Ground-state bootstrap of two coupled Kerr oscillators

Bosonic modes a and b have, with no cut-off on the number of quanta,
  H = a†²a² + 2b†²b² − b†b + 0.25(a†b†a + a†ab).
Bound its lowest eigenvalue E₀ on both sides.

Bounds, including derived ones, are rounded outwards (lower ones down, upper ones up). Widths, growth factors and percentages come from the printed numbers, and keep two significant digits.

H conserves a†a. Means are taken in a ground state, averaged over all phase rotations that fix H and complex conjugation, so they are real. The equations of motion are
  [a, H] = 2a†a² + 0.25b†a + 0.25ab
  [b, H] = 4b†b² + 0.25a†a − b
Stationarity, ⟨[O, H]⟩ = 0, gives
  O = b: 4⟨b†b²⟩ + 0.25⟨a†a⟩ − ⟨b⟩ = 0
  O = b²: 8⟨b†b³⟩ + 0.5⟨a†ab⟩ + 2⟨b²⟩ = 0
  O = a†ab: 4⟨a†b†ab²⟩ + 0.25⟨a†²a²⟩ − ⟨a†ab⟩ + 0.25⟨a†a⟩ = 0
No operator lowers the ground energy, so ⟨O†[H, O]⟩ ≥ 0:
  O = a: −2⟨a†²a²⟩ − 0.5⟨a†ab⟩ ≥ 0
  O = a†: 2⟨a†²a²⟩ + 0.5⟨a†ab⟩ + 4⟨a†a⟩ + 0.5⟨b⟩ ≥ 0
  O = b: −4⟨b†²b²⟩ − 0.25⟨a†ab⟩ + ⟨b†b⟩ ≥ 0
  O = b†: 4⟨b†²b²⟩ + 0.25⟨a†ab⟩ + 7⟨b†b⟩ − 1 ≥ 0
  O = a†b: 2⟨a†²b†a²b⟩ − 4⟨a†b†²ab²⟩ − 0.25⟨a†²a²b⟩ + 0.5⟨a†b†ab²⟩ + 5⟨a†b†ab⟩ − 4⟨b†²b²⟩ − 0.5⟨a†ab⟩ + 0.5⟨b†b²⟩ + ⟨b†b⟩ ≥ 0

For a short certificate, H equals −1.25 + 0.5857(a†²)(a²) + v†Gv, where the positive pivots of G's Gaussian elimination show that it is a sum of squares:
  v = (b², b†b, a†a, b, b†, 1), G = [0.903, 0, 0, 0.07515, 0, −0.0273; 0, 1.097, 0, −0.12628, 0.05113, −1.104; 0, 0, 0.4143, 0.1682, 0.0818, −0.20715; 0.07515, −0.12628, 0.1682, 0.09155, 0.0273, 0.041; 0, 0.05113, 0.0818, 0.0273, 0.01945, −0.09213; −0.0273, −1.104, −0.20715, 0.041, −0.09213, 1.23055], pivots ≈ 0.90, 1.1, 0.41, 0.0025, 9.2×10⁻⁴, 0.015
    v†Gv = 0.4143a†²a² + 2b†²b² + 0.25(a†b†a + a†ab) − b†b + 1.25
So E₀ ≥ −1.25. With squares only, the optimum has ⟨(a†a + b†b − 1)(a†a + b†b − 2)⟩ = −0.039, which no whole number of quanta allows. Imposing the sign of such products, near the mean numbers that diagonalization gives for the Kerr modes and their total, closes 2.1% of its distance from the best upper bound found below.

By themselves, squares O†O with O above degree 2 add nothing, since their leading terms can't cancel. They count in the rows that impose both ⟨O†O⟩ ≥ 0 and ⟨O†[H, O]⟩ ≥ 0, which do not use the products. The table has the least and greatest ⟨H⟩ that the constraints allow, for all O up to a degree, from exactly checked semidefinite duals. The width between them is relative to 0.957, the best upper bound's gain over the best coherent state, whose energy is about −0.141.

constraints | free moments | lower | upper | width | seconds
squares only | 13 | −1.2302 | none | — | 0.03
squares and such products | 13 | −1.2274 | none | — | 0.05
both, degree 2 | 18 | −1.2302 | −0.065 | 1.2 | 0.08
both, degree 3 | 31 | −1.097543566 | −1.097517 | 2.8×10⁻⁵ | 0.2
both, degree 4 | 47 | −1.097543566 | −1.097543565 | 1.0×10⁻⁹ | 0.6

A trial state with 30 oscillator states a mode gives E₀ ≤ −1.097543565. With constraints left out at degree 3, and a looser tolerance that alone can cost up to 10⁻⁸, each bound's distance from the opposite end of the best interval, [−1.097543566, −1.097543565], grows by the factor in brackets:

restriction | lower | upper
O above degree 2 only annihilates | −1.230 (×1.3×10⁸) | −0.151 (×36000)
O above degree 2 has at most one creation operator | −1.09754386 (×300) | −0.158 (×35000)
no O above degree 2 mixes modes | −1.097543583 (×18) | −0.886 (×8000)
⟨O†[H, O]⟩ ≥ 0 only to degree 2, stationarity kept | −1.097543569 (×4.0) | −0.158 (×35000)
⟨O†O⟩ only to degree 2 | −1.146 (×4.8×10⁷) | −0.646 (×17000)

With ⟨H⟩ at most the trial state's energy, the constraints bound other means, beside uncertified values.

mean of | certified at degree 3 | an optimum with squares only
a†a | [0.99999, 1.00001] | 0.62
b†b | [0.96371, 0.96372] | 0.99
a†²a² | [−0.00001, 0.00001] | 0 within 10⁻⁴
a†b†ab | [0.96371, 0.96372] | 0.59

The best coherent state, rounded to a = 0.4 and b = −0.5, gives E₀ ≤ −0.139. On the Fock states |1, 0⟩, |1, 1⟩, |1, 2⟩,
  H = [0, 0.25, 0; 0.25, −1, 0.25√2; 0, 0.25√2, 2],
and the vector (−0.23, 1, −0.11) gives E₀ ≤ −1.09725. The ratio ⟨a†²a²⟩/⟨a†a⟩² is in [0, 0.0001], so the number distribution is narrower than Poisson's.